Borromean windows of AABB and its parts, in two-Yukawa wells

Particles move in the three-dimensional continuum at zero total momentum, with H = Σkᵢpᵢ² + gΣxᵢⱼ v(rᵢⱼ), p = −i∇ and v(r) = 2.5 exp(−2r)/r − exp(−r)/r. Here k = ħ²/2m is 1/2 for A and 1 for B, and x is 0 for AA, 1 for AB and 1.1 for BB. Like particles are bosons. For AAB, ABB and AABB, numbered as written, bound the critical g above which H has negative spectrum. Which can be bound while none of their parts is?

Bounds are rounded outwards (lower ones down, upper ones up), which can only narrow a proved window. The table's ratios come from the printed bounds, and are also rounded outwards.

Counting nodes at zero energy shows that p² + gv first binds at g₀ ∈ [7.5426, 7.5427]. So a pair binds at g₀(kᵢ + kⱼ)/x, which is in [11.313, 11.315] for AB and [13.713, 13.714] for BB.
If the kinetic energy T is at least Σaᵢⱼpᵢⱼ², with each pᵢⱼ conjugate to rᵢⱼ, then H ≥ 0 for g ≤ g₀ min(a/x). The naive shares (kᵢ + kⱼ)/(number of bodies − 1) drop each pair's overall motion, and Hall and Post's (kᵢ + kⱼ)(mᵢ + mⱼ)/Σm do not. Better still, take a simplex with squared edges Dᵢⱼ, put (Dⱼₗ − Dᵢₗ)/2Dᵢⱼ of each spectator's pₗ into pᵢⱼ, match T whenever pᵢ = −pⱼ and the rest vanish, and tune D until a is nearly proportional to x. Shares and their equations are exact rationals, used unrounded, and decimals of a/x are rounded down. In the other direction, a trial state has negative energy above g = ⟨T⟩/⟨−Σxv⟩.

AAB. For AB, the naive a/x = 3/4 gives 5.656, and Hall and Post's 9/10 gives 6.788. Edges D₁₂ = 21 and D₁₃ = 17 give p₁₂ = (p₁ − p₂)/2 and p₁₃ = (p₁ − p₃)/2 − (2/17)p₂. Matching needs
a₁₂ + 0.7630 a₁₃ ≈ 1
(1/4) a₁₂ + 1.1462 a₁₃ ≈ 1.5
so T ≈ 0.001811 p₁₂² + 1.308 (p₁₃² + p₂₃²). Now a/x ≥ 1.308, and nothing binds up to 9.865.

ABB. For AB and BB, the naive a/x = (3/4, 10/11) gives 5.656, and Hall and Post's (9/8, 10/11) gives 6.856. Edges D₁₂ = 24 and D₂₃ = 30 give p₁₂ = (p₁ − p₂)/2 + (1/8)p₃ and p₂₃ = (p₂ − p₃)/2. Matching needs
(73/64) a₁₂ + (1/4) a₂₃ = 3/2
(25/32) a₁₂ + a₂₃ = 2
so T = (128/121) (p₁₂² + p₁₃²) + (142/121) p₂₃². Now a/x ≥ (1.057, 1.066), and nothing binds up to 7.972.

AABB. For AB and BB, the naive a/x = (1/2, 20/33) gives 3.771, and Hall and Post's (3/4, 20/33) gives 4.571. Edges D₁₂ = 49, D₁₃ = 46 and D₃₄ = 50 give p₁₂ = (p₁ − p₂)/2, p₁₃ = (p₁ − p₃)/2 − (3/92)p₂ + (1/23)p₄ and p₃₄ = (p₃ − p₄)/2. Matching needs
a₁₂ + 1.1347 a₁₃ ≈ 1
(1/4) a₁₂ + 1.4327 a₁₃ + (1/4) a₃₄ ≈ 1.5
1.1815 a₁₃ + a₃₄ ≈ 2
so T ≈ 0.003045 p₁₂² + 0.8786 (p₁₃² + p₁₄² + p₂₃² + p₂₄²) + 0.9619 p₃₄². Now a/x ≥ (0.8786, 0.8744), and nothing binds up to 6.595.

Sums of correlated Gaussians (their number and time in brackets) give upper bounds. The last column is the critical g relative to the g at which one of the cluster's pairs first binds, so it is at most 1.
cluster | critical g ≥ | ≤, small basis | ≤, large basis | ratio
AAB | 9.865 | 11.141 (8, 0.2 s) | 10.984 (32, 1.9 s) | [0.871, 0.971]
ABB | 7.972 | 9.947 (8, 0.2 s) | 9.736 (32, 1.5 s) | [0.704, 0.861]
AABB | 6.595 | 8.680 (10, 0.9 s) | 8.550 (48, 21 s) | [0.582, 0.756]
AAB is bound with no bound part for 10.984 < g ≤ 11.313. ABB is bound with no bound part for 9.736 < g ≤ 11.313. AABB has negative spectrum before any pair does, but ABB is only excluded up to 7.972, so which of them binds first is undecided.